Proving Temple's hypothesis for ¹Σ⁺, ³Σ⁺ and ³Π in BeLiH⁶⁺ (line, R = 1.5 bohr)

Two electrons move in the continuum around fixed nuclei: Be, Li and H lie on a line in that order, with spacing R, where R = 1.5. In atomic units Ĥ = h₁ + h₂ + 1/r₁₂, with h = −∇²/2 − 4/r_Be − 3/r_Li − 1/r_H. Energies omit the nuclear repulsion, 3/1.5 + 12/1.5 + 4/3 ≈ 11.333. The point group is C∞v, of whose rotations about the z axis only multiples of 45° are used to sort the states. In each of the sectors ¹Σ⁺ (totally symmetric), ³Σ⁺ and ³Π (transforming like x), the levels are E₀ ≤ E₁ ≤ …, with each multiplet counted once. How much repulsion must a bound on E₁ keep for Temple's inequality to bound E₀?

Bounds are rounded outwards (lower ones and ρ down, upper ones up). Gaps and widths come from the printed numbers, and the gaps are rounded up.

For a normalized ψ of K symmetrized correlated Gaussians, λ = ⟨Ĥ⟩ is an upper bound and r = (Ĥ − λ)ψ is the residual. If λ < ρ ≤ E₁, then (Ĥ − E₀)(Ĥ − ρ) ≥ 0, which gives Temple's E₀ ≥ λ − ‖r‖²/(ρ − λ). Even with half its kinetic energy, h is certified to stay above −22. So with T the electrons' kinetic energy and any s > 0, Ĥ + c ≥ (T + s)/2 for c = 44 + s/2. Dividing the product by Ĥ + c discounts the residual's short wavelengths, and gives the weighted bound E₀ ≥ λ − μ(ρ + c)/(ρ − λ) for a certified μ ≥ 2⟨r|(T + s)⁻¹|r⟩. Both norms are rounded up far enough to cover the rounding of λ.

The states of h below −1.81 are counted by the eigenvalues above 1 of its Birman–Schwinger kernel. Expanding that in 1950 Sturmians, with a bound on the rest, shows that eigenvalue number 24 is at most 0.969, so there are only 23: 9×σ + 5×π + 2×δ. Gaussian orbitals |i⟩ approximate those, and 4×σ + 2×π more, marked °, allow for correlation. Bounds on their residuals prove h ≥ Σ eᵢ|i⟩⟨i| − 1.81(1 − P), where P projects on all 31. These are the main ones used below, with their radius about the centre of charge, their mean inverse distance from each kind of centre (which shows where they sit) and their e:

orbital | √⟨r²⟩ | ⟨1/r_Be⟩ | ⟨1/r_Li⟩ | ⟨1/r_H⟩ | e
1σ | 1.01 | 3.96 | 0.69 | 0.34 | −10.363
2σ | 0.769 | 0.75 | 2.99 | 0.64 | −7.832
1π | 1.29 | 0.97 | 0.80 | 0.41 | −4.317
3σ | 1.20 | 1.09 | 1.11 | 0.62 | −4.315
4σ | 1.8 | 0.79 | 0.76 | 0.59 | −3.729
5σ | 2.0 | 0.80 | 0.74 | 0.73 | −3.519
2π | 1.6 | 0.75 | 0.81 | 0.51 | −3.286
6σ | 2.1 | 0.60 | 0.63 | 0.83 | −2.616
3π | 2.5 | 0.50 | 0.51 | 0.37 | −2.347
4π | 2.4 | 0.52 | 0.51 | 0.51 | −2.115
5π | 3.0 | 0.45 | 0.46 | 0.33 | −1.867
10σ° | 1.7 | 2.13 | 0.94 | 0.45 | −0.933
11σ° | 1.7 | 1.07 | 1.43 | 0.59 | −0.804
7π° | 1.8 | 1.60 | 0.78 | 0.38 | −0.451

Without repulsion a configuration has its bare energy, the sum of its e. A state with an electron outside P is only known to lie above −10.363 − 1.81 = −12.173, a ceiling on every bound from these orbitals. Bazley's projection restores part of the repulsion: by Cauchy–Schwarz, 1/r₁₂ is at least the operator that is (Q r₁₂ Q)⁻¹ on a set Q of configurations and 0 elsewhere, so that replacement lowers every level. A bound is set either by an eigenvalue of the matrix inside Q or by something left outside. Q starts from the lowest two configurations. Each later step adds the lowest one outside if that holds the bound down, and otherwise the one that gains most at that step. The first few give a certificate: with their bare energies D on a diagonal and a rounded matrix M ≥ Q r₁₂ Q, completing squares in D + M⁻¹ − x leaves as many negative ones as there are eigenvalues below x. That is done with the exact M⁻¹ and shown rounded, without terms under 0.0005, and rounding M and x can leave it a little below the table's row for the same configurations. The conclusions use each table's last row, and not these short certificates. Each table also shows how far below λ the two bounds on E₀ fall with that ρ, rounded up.

¹Σ⁺ has 13·14/2 (σ⊗σ) + 7·8/2 (π⊗π) + 2·3/2 (δ⊗δ) = 122 configurations. With K = 256 (26 s), λ = −18.4569875, ‖r‖² = 0.984, s = 10, c = 49 and μ = 2.96×10⁻⁶.

added to Q | its bare energy | ρ set by | ρ | ρ − λ | Temple gap | weighted gap
nothing |  | 1σ 2σ | −18.195 | 0.2619875 | 3.76 | 0.0003481
(1σ)² | −10.363 − 10.363 = −20.726 | 1σ 2σ | −18.195 | 0.2619875 | 3.76 | 0.0003481
1σ 2σ | −10.363 − 7.832 = −18.195 | Q's matrix | −17.504 | 0.9529875 | 1.04 | 0.0000979
1σ 3σ | −10.363 − 4.315 = −14.678 | Q's matrix | −17.477 | 0.9799875 | 1.01 | 0.0000953
1σ 6σ | −10.363 − 2.616 = −12.979 | Q's matrix | −17.470 | 0.9869875 | 0.997 | 0.0000946
1σ 10σ° | −10.363 − 0.933 = −11.296 | Q's matrix | −17.458 | 0.9989875 | 0.985 | 0.0000935
(2σ)² | −7.832 − 7.832 = −15.664 | Q's matrix | −17.453 | 1.0039875 | 0.981 | 0.0000931
all 122 |  | Q's matrix | −17.423 | 1.0339875 | 0.952 | 0.0000904

Dropping the repulsion already gives ρ > λ. For the first three, with x = −17.478:

rows of M | rows of M⁻¹, to four decimals | diagonal of D + M⁻¹ − x
0.560  −0.119  −0.082 | 1.8427  0.1711  0.1412 | −1.4053
−0.119  1.503  −0.268 | 0.1711  0.7048  0.1455 | −0.0122
−0.082  −0.268  1.395 | 0.1412  0.1455  0.7531 | 3.5531

The quadratic form is about 3.553(v₃ + 0.040v₁ + 0.041v₂)² − 1.411(v₁ − 0.117v₂)² + 0.0012v₂². Outside Q nothing is below (2σ)² at −15.664, so E₁ ≥ −17.478, against the table's −17.477.

³Σ⁺ has 13·12/2 (σ⊗σ) + 7·6/2 (π⊗π) + 2·1/2 (δ⊗δ) = 100 configurations. With K = 256 (27 s), λ = −17.4952822, ‖r‖² = 0.831, s = 10, c = 49 and μ = 2.44×10⁻⁶.

added to Q | its bare energy | ρ set by | ρ | ρ − λ | Temple gap | weighted gap
nothing |  | 1σ 3σ | −14.678 | 2.8172822 | 0.295 | 0.0000298
1σ 2σ | −10.363 − 7.832 = −18.195 | 1σ 3σ | −14.678 | 2.8172822 | 0.295 | 0.0000298
1σ 3σ | −10.363 − 4.315 = −14.678 | 1σ 4σ | −14.092 | 3.4032822 | 0.245 | 0.0000251
1σ 4σ | −10.363 − 3.729 = −14.092 | Q's matrix | −13.976 | 3.5192822 | 0.237 | 0.0000243
1σ 6σ | −10.363 − 2.616 = −12.979 | Q's matrix | −13.956 | 3.5392822 | 0.235 | 0.0000242
1σ 10σ° | −10.363 − 0.933 = −11.296 | Q's matrix | −13.942 | 3.5532822 | 0.234 | 0.0000241
1σ 11σ° | −10.363 − 0.804 = −11.167 | Q's matrix | −13.937 | 3.5582822 | 0.234 | 0.0000241
all 100 |  | Q's matrix | −13.911 | 3.5842822 | 0.232 | 0.0000239

Dropping the repulsion already gives ρ > λ. For the first three, with x = −13.977:

rows of M | rows of M⁻¹, to four decimals | diagonal of D + M⁻¹ − x
1.541  −0.225  0.094 | 0.6648  0.0994  −0.0218 | −3.5532
−0.225  1.457  −0.220 | 0.0994  0.7136  0.0791 | 0.0126
0.094  −0.220  1.867 | −0.0218  0.0791  0.5460 | 0.4310

The quadratic form is about −3.553(v₁ − 0.028v₂ + 0.006v₃)² + 0.431(v₃ + 0.182v₂)² + 0.0011v₂². Outside Q nothing is below 1σ 5σ at −13.882, so E₁ ≥ −13.977, against the table's −13.976.

³Π has 13·7 (σ⊗π) + 7·2 (π⊗δ) = 105 configurations. With K = 256 (43 s), λ = −13.85847, ‖r‖² = 1.01, s = 10, c = 49 and μ = 2.51×10⁻⁵. This ψ also reaches ³Φ, which Bazley's bound puts above −12.173.

added to Q | its bare energy | ρ set by | ρ | ρ − λ | Temple gap | weighted gap
nothing |  | 1σ 2π | −13.649 | 0.20947 | 4.83 | 0.00424
1σ 1π | −10.363 − 4.317 = −14.680 | 1σ 2π | −13.649 | 0.20947 | 4.83 | 0.00424
1σ 2π | −10.363 − 3.286 = −13.649 | Q's matrix | −13.042 | 0.81647 | 1.24 | 0.00111
1σ 4π | −10.363 − 2.115 = −12.478 | Q's matrix | −13.026 | 0.83247 | 1.22 | 0.00109
1σ 7π° | −10.363 − 0.451 = −10.814 | Q's matrix | −13.012 | 0.84647 | 1.20 | 0.00107
1σ 5π | −10.363 − 1.867 = −12.230 | Q's matrix | −12.998 | 0.86047 | 1.18 | 0.00106
1π 3σ | −4.317 − 4.315 = −8.632 | Q's matrix | −12.997 | 0.86147 | 1.18 | 0.00105
all 105 |  | Q's matrix | −12.980 | 0.87847 | 1.15 | 0.00103

Dropping the repulsion already gives ρ > λ. For the first three, with x = −13.027:

rows of M | rows of M⁻¹, to four decimals | diagonal of D + M⁻¹ − x
1.352  −0.320  −0.078 | 0.7779  0.1501  0.0472 | −0.8751
−0.320  1.785  −0.403 | 0.1501  0.6098  0.1003 | −0.0122
−0.078  −0.403  2.566 | 0.0472  0.1003  0.4069 | 0.9559

The quadratic form is about 0.956(v₃ + 0.049v₁ + 0.105v₂)² − 0.877(v₁ − 0.165v₂)² + 0.0013v₂². Outside Q nothing is below 1σ 3π at −12.710, so E₁ ≥ −13.027, against the table's −13.026.

Below, E₀ is enclosed by λ and the smallest gap. Separate Ritz calculations bound E₁ from above. The width of E₀'s enclosure is given relative to the ionization energy (the ion's ground energy, from a separate trial function, less this level's upper bound: −10.360 + 18.456 = 8.096 for ¹Σ⁺, −10.360 + 17.495 = 7.135 for ³Σ⁺, −10.360 + 13.858 = 3.498 for ³Π).

sector | leading configurations of E₀ → E₁ (uncertified) | E₀ | width | E₁ | E₁ − E₀
¹Σ⁺ | (1σ)² (93%) → 1σ 2σ (93%) | [−18.4570779, −18.4569875] | 0.0011% | [−17.423, −17.383] | [1.033, 1.075]
³Σ⁺ | 1σ 2σ (over 99%) → 1σ 3σ (85%) | [−17.4953061, −17.4952822] | 0.00033% | [−13.911, −13.889] | [3.584, 3.607]
³Π | 1σ 1π (95%) → 1σ 2π (92%) | [−13.85950, −13.85847] | 0.029% | [−12.98, −12.951] | [0.878, 0.909]

The second Ritz value of ψ's Gaussians, −13.874 in ³Σ⁺, is above E₁ and would be a false ρ. The lowest triplet is ³Σ⁺, as the same methods give ³Π ≥ −13.85950, ³Δ ≥ −12.470 and at least −12.173 in every other sector.